Counting the bound states of the well e^(−r) + 4r e^(−4r)

In the continuum in three dimensions, H = −∇² + V(r) (ħ = 1, mass ½), with V(r) = −150(e^(−r) + 4r e^(−4r)). For E = 0, −20 and −60, limit the number N(ℓ) of levels below E with angular momentum ℓ, and the total Σ(2ℓ + 1)N(ℓ).

Limits and their constants are rounded outwards to the digits shown (lower ones down, upper ones up), before being turned into whole counts. The tables' limits and the percentages come from the printed numbers.

In t = ln r, N(ℓ) counts the levels of −d²/dt² − q below −λ², where λ = ℓ + ½ and q = r²(E − V). At E = 0, q = 150r²e^(−r) + 600r³e^(−4r), which peaks at r ≈ 1.9. As q ≤ 83.06 ≤ 9.5², only ℓ ≤ 8 can count (Hardy). Each nodal interval needs its own share of ∫q₊^p dt, where q₊ = max(q, 0) (Bargmann for p = 1, otherwise Glaser–Martin–Grosse–Thirring):
∫q₊ dt = 675/4 = 168.75, times 1/2, gives N ≤ 84.38/λ
∫q₊² dt = 25560819/2560 ≈ 9984.7, times 3/16, gives N ≤ 1873/λ³
∫q₊⁴ dt ≈ 4.9070×10⁷, times 945/8192, gives N ≤ 5661000/λ⁷
Solvable wells in t, with y ∝ r^b, give both limits. Morse's c + A(2y − y²) has ⌈(√A − √(λ² − c))/|b| − ½⌉ levels. Pöschl and Teller's c + Ay/(1 + y)² has ⌈(√(A + b²/4) − 2√(λ² − c))/b − ½⌉ levels. A negative count means none. Interval arithmetic proves:
(a) Aimed at ℓ = 6, y = √(r/1.9) allows q ≥ −128.87 + 210(2y − y²), so N ≥ ⌈28.482 − 2√(λ² + 128.87)⌉.
(b) Aimed at ℓ = 0, y = (r/1.4)^(3/2) allows q ≥ −20.13 + 356y/(1 + y)², so N ≥ ⌈12.088 − 4√(λ² + 20.13)/3⌉.
(c) Aimed at ℓ = 6, y = (r/1.7)² allows q ≤ 11.12 + 308y/(1 + y)², so N ≤ ⌈8.290 − √(λ² − 11.12)⌉ for λ² > 11.12.
(d) Aimed at ℓ = 0, y = (r/1.5)² allows q ≤ 440y/(1 + y)², so N ≤ ⌈10.000 − λ⌉.
The table has the three integral limits that depend on λ, which are to be rounded down, and the lettered ones, which are to be rounded up. Then come the range that all the limits prove, and the true N from a validated node count.
ℓ | p=1 | p=2 | p=4 | (a) | (b) | (c) | (d) | proved | N
0 | 168.8 | 15000 | 725000000 | 5.75 | 6.06 | none | 9.50 | 7–10 | 8
1 | 56.3 | 555 | 332000 | 5.58 | 5.78 | none | 8.50 | 6–9 | 7
2 | 33.8 | 120 | 9280 | 5.23 | 5.23 | none | 7.50 | 6–8 | 7
3 | 24.2 | 43.7 | 880 | 4.72 | 4.50 | 7.23 | 6.50 | 5–7 | 6
4 | 18.8 | 20.6 | 152 | 4.05 | 3.61 | 5.27 | 5.50 | 5–6 | 5
5 | 15.4 | 11.3 | 37.2 | 3.25 | 2.62 | 3.92 | 4.50 | 4 | 4
6 | 12.99 | 6.83 | 11.6 | 2.31 | 1.55 | 2.72 | 3.50 | 3 | 3
7 | 11.3 | 4.44 | 4.25 | 1.27 | 0.43 | 1.58 | 2.50 | 2 | 2
8 | 9.93 | 3.05 | 1.77 | 0.11 | −0.73 | 0.48 | 1.50 | 1 | 1
The total, 281, is bracketed by 7 + 18 + 30 + 35 + 45 + 44 + 39 + 30 + 17 = 265 and 10 + 27 + 40 + 49 + 54 + 44 + 39 + 30 + 17 = 310. For ℓ ≤ 8, Bargmann alone allows 1470, and all the integrals 1107. Numerically, as λ rises from ½, N drops at λ ≈ 1.42, 2.70, 3.86, 4.94, 5.95, 6.90, 7.81 and 8.69. These have Σλ ≈ 42.27 and Σλ³ ≈ 1872, which are 50% and 99.9% of their Lieb–Thirring limits, 84.38 and 1873.

At E = −20, q = 10r²(−2 + 15e^(−r) + 60r e^(−4r)), which peaks at r ≈ 1.0 and vanishes at 2.03. As q ≤ 46.25 ≤ 7.5², only ℓ ≤ 6 can count. The integrals are about 67.614, 2236.7 and 3433800, so N ≤ 33.81/λ, 419.4/λ³ and 396200/λ⁷.
(a) Aimed at ℓ = 4, y = r allows q ≥ −24.64 + 70(2y − y²), so N ≥ ⌈7.866 − √(λ² + 24.64)⌉.
(b) Aimed at ℓ = 0, y = (r/1.1)^(5/4) allows q ≥ −4.73 + 49(2y − y²), so N ≥ ⌈5.100 − 4√(λ² + 4.73)/5⌉.
(c) Aimed at ℓ = 4, y = (r/0.97)^(5/2) allows q ≤ 5.76 + 168y/(1 + y)², so N ≤ ⌈4.709 − 4√(λ² − 5.76)/5⌉ for λ² > 5.76.
(d) Aimed at ℓ = 0, y = (r/0.8)^(5/2) allows q ≤ 0.21 + 248y/(1 + y)², so N ≤ ⌈5.820 − 4√(λ² − 0.21)/5⌉.
ℓ | p=1 | p=2 | p=4 | (a) | (b) | (c) | (d) | proved | N
0 | 67.7 | 3360 | 50800000 | 2.87 | 3.31 | none | 5.66 | 4–6 | 4
1 | 22.6 | 125 | 23200 | 2.68 | 2.98 | none | 4.68 | 3–5 | 4
2 | 13.6 | 26.9 | 650 | 2.30 | 2.44 | 4.15 | 3.86 | 3–4 | 3
3 | 9.66 | 9.79 | 61.6 | 1.79 | 1.80 | 2.68 | 3.05 | 2–3 | 3
4 | 7.52 | 4.61 | 10.7 | 1.16 | 1.10 | 1.67 | 2.24 | 2 | 2
5 | 6.15 | 2.53 | 2.61 | 0.45 | 0.36 | 0.76 | 1.44 | 1 | 1
6 | 5.21 | 1.53 | 0.81 | −0.32 | −0.39 | −0.12 | 0.64 | 0 | 0
The total, 81, is bracketed by 4 + 9 + 15 + 14 + 18 + 11 = 71 and 6 + 15 + 20 + 21 + 18 + 11 = 91.

At E = −60, q = 30r²(−2 + 5e^(−r) + 20r e^(−4r)), which peaks at r ≈ 0.64 and vanishes at 1.07. As q ≤ 19.99 ≤ 4.5², only ℓ ≤ 3 can count. The integrals are about 24.152, 336.17 and 94616, so N ≤ 12.08/λ, 63.04/λ³ and 10920/λ⁷.
(a) Aimed at ℓ = 2, y = (r/0.64)^(5/4) allows q ≥ −7.49 + 27(2y − y²), so N ≥ ⌈3.656 − 4√(λ² + 7.49)/5⌉.
(b) Aimed at ℓ = 0, y = (r/0.68)^(3/2) allows q ≥ −0.89 + 18(2y − y²), so N ≥ ⌈2.328 − 2√(λ² + 0.89)/3⌉.
(c) Aimed at ℓ = 2, y = (r/0.59)³ allows q ≤ 2.03 + 76y/(1 + y)², so N ≤ ⌈2.449 − 2√(λ² − 2.03)/3⌉ for λ² > 2.03.
(d) Aimed at ℓ = 0, y = (r/0.55)^(5/2) allows q ≤ 0.06 + 88y/(1 + y)², so N ≤ ⌈3.286 − 4√(λ² − 0.06)/5⌉.
ℓ | p=1 | p=2 | p=4 | (a) | (b) | (c) | (d) | proved | N
0 | 24.2 | 505 | 1400000 | 1.43 | 1.61 | none | 2.94 | 2–3 | 2
1 | 8.06 | 18.7 | 640 | 1.15 | 1.14 | 2.14 | 2.11 | 2–3 | 2
2 | 4.84 | 4.04 | 17.9 | 0.69 | 0.54 | 1.08 | 1.30 | 1–2 | 1
3 | 3.46 | 1.48 | 1.70 | 0.10 | −0.09 | 0.32 | 0.50 | 1 | 1
The total, 20, is bracketed by 2 + 6 + 5 + 7 = 20 and 3 + 9 + 10 + 7 = 29.